The magnetic field that flips a spin in a two-electron centre of charge 26 with g = 4

In atomic units and in the continuum, two electrons with g-factor 4 have H = Σ ((pᵢ + B × rᵢ/2)²/2 − 26/rᵢ + 2B·sᵢ) + 1/r₁₂. Bound B*, the infimum of the field strengths at which the lowest triplet is below the lowest singlet.

Final and intermediate bounds are rounded outwards (lower ones down, upper ones up), with their coefficients rounded in the safe direction. Gaps come from the printed bounds.

1. Triplets from below. Drop the repulsion, so that a triplet fills two different orbitals. With m the angular momentum along B and ρ the distance from that axis, the field adds mB/2 + B²ρ²/8, so levels with m = 0 can only rise. For m ≠ 0, (m² − 1)/ρ² + B²ρ²/4 ≥ B√(m² − 1) ≥ B(|m| − 1) gives (m/ρ + Bρ/2)² ≥ 1/ρ² − B, so those lie at most B/2 below the field-free 2p level. The two lowest orbitals are at least −338 and −169/2 − B/2, and with their spins a triplet has at least −845/2 − 5B/2.

2. A singlet. Two electrons in e^(−25.7r) repel by 5·25.7/8 and have ⟨ρ²⟩ = 2/25.7², so their energy is 25.7² − (52 − 5/8)·25.7 + B²/(2·25.7²) ≤ −659.8 + 0.000758B². Since −659.8 + 0.000758·92.3² ≤ −845/2 − (5/2)·92.3, no triplet is lower up to B = 92.3.

3. Singlets from below. By the diamagnetic inequality, no singlet lies below the field-free ground state. There the repulsion is at least 1/⟨r₁₂⟩ = 416/35 times the projector on the bare 1s² (Bazley), and the next bare level is 507/2 higher. That gives −676 + min(416/35, 507/2) ≥ −664.2.

4. A triplet at B = 130. e^(−26r) has 26²/2 − 26·26 + 130²/(4·26²) ≤ −331.75, and (x − iy)e^(−17r), with ⟨ρ²⟩ = 6/17², has 17²/2 − 26·17/2 − 130/2 + 3·130²/(4·17²) ≤ −97.64. They are orthogonal and exchange only lowers their determinant, so by Newton's theorem they repel by at most the second's ⟨1/r⟩ = 17/2. With both spins down the total is at most −331.75 − 97.64 + 8.5 − 260 = −680.89 < −664.2, below every singlet.

Result: 92.3 ≤ B* ≤ 130. The gap is 29.0% of the upper bound, 130.

Second case. Two electrons with g-factor 6 have H = Σ ((pᵢ + B × rᵢ/2)²/2 − 26/rᵢ + 3B·sᵢ) + 1/r₁₂.

1. Triplets from below. The two lowest orbitals are at least −338 and −169/2 − B/2, and with their spins a triplet has at least −845/2 − 7B/2.

2. A singlet. Two electrons in e^(−25.7r) repel by 5·25.7/8 and have ⟨ρ²⟩ = 2/25.7², so their energy is 25.7² − (52 − 5/8)·25.7 + B²/(2·25.7²) ≤ −659.8 + 0.000758B². Since −659.8 + 0.000758·66.8² ≤ −845/2 − (7/2)·66.8, no triplet is lower up to B = 66.8.

3. Singlets from below. As in the last case.

4. A triplet at B = 80. e^(−26r) has 26²/2 − 26·26 + 80²/(4·26²) ≤ −335.63, and (x − iy)e^(−15r), with ⟨ρ²⟩ = 6/15², has 15²/2 − 26·15/2 − 80/2 + 3·80²/(4·15²) ≤ −101.16. They are orthogonal and exchange only lowers their determinant, so by Newton's theorem they repel by at most the second's ⟨1/r⟩ = 15/2. With both spins down the total is at most −335.63 − 101.16 + 7.5 − 240 = −669.29 < −664.2, below every singlet.

Result: 66.8 ≤ B* ≤ 80. The gap is 16.5% of the upper bound, 80.

Third case. Two electrons with g-factor 10 have H = Σ ((pᵢ + B × rᵢ/2)²/2 − 26/rᵢ + 5B·sᵢ) + 1/r₁₂.

1. Triplets from below. The two lowest orbitals are at least −338 and −169/2 − B/2, and with their spins a triplet has at least −845/2 − 11B/2.

2. A singlet. Two electrons in e^(−25.7r) repel by 5·25.7/8 and have ⟨ρ²⟩ = 2/25.7², so their energy is 25.7² − (52 − 5/8)·25.7 + B²/(2·25.7²) ≤ −659.8 + 0.000758B². Since −659.8 + 0.000758·42.8² ≤ −845/2 − (11/2)·42.8, no triplet is lower up to B = 42.8.

3. Singlets from below. As in the last case.

4. A triplet at B = 48. e^(−26r) has 26²/2 − 26·26 + 48²/(4·26²) ≤ −337.14, and (x − iy)e^(−14r), with ⟨ρ²⟩ = 6/14², has 14²/2 − 26·14/2 − 48/2 + 3·48²/(4·14²) ≤ −99.18. They are orthogonal and exchange only lowers their determinant, so by Newton's theorem they repel by at most the second's ⟨1/r⟩ = 14/2. With both spins down the total is at most −337.14 − 99.18 + 7 − 240 = −669.32 < −664.2, below every singlet.

Result: 42.8 ≤ B* ≤ 48. The gap is 10.8% of the upper bound, 48.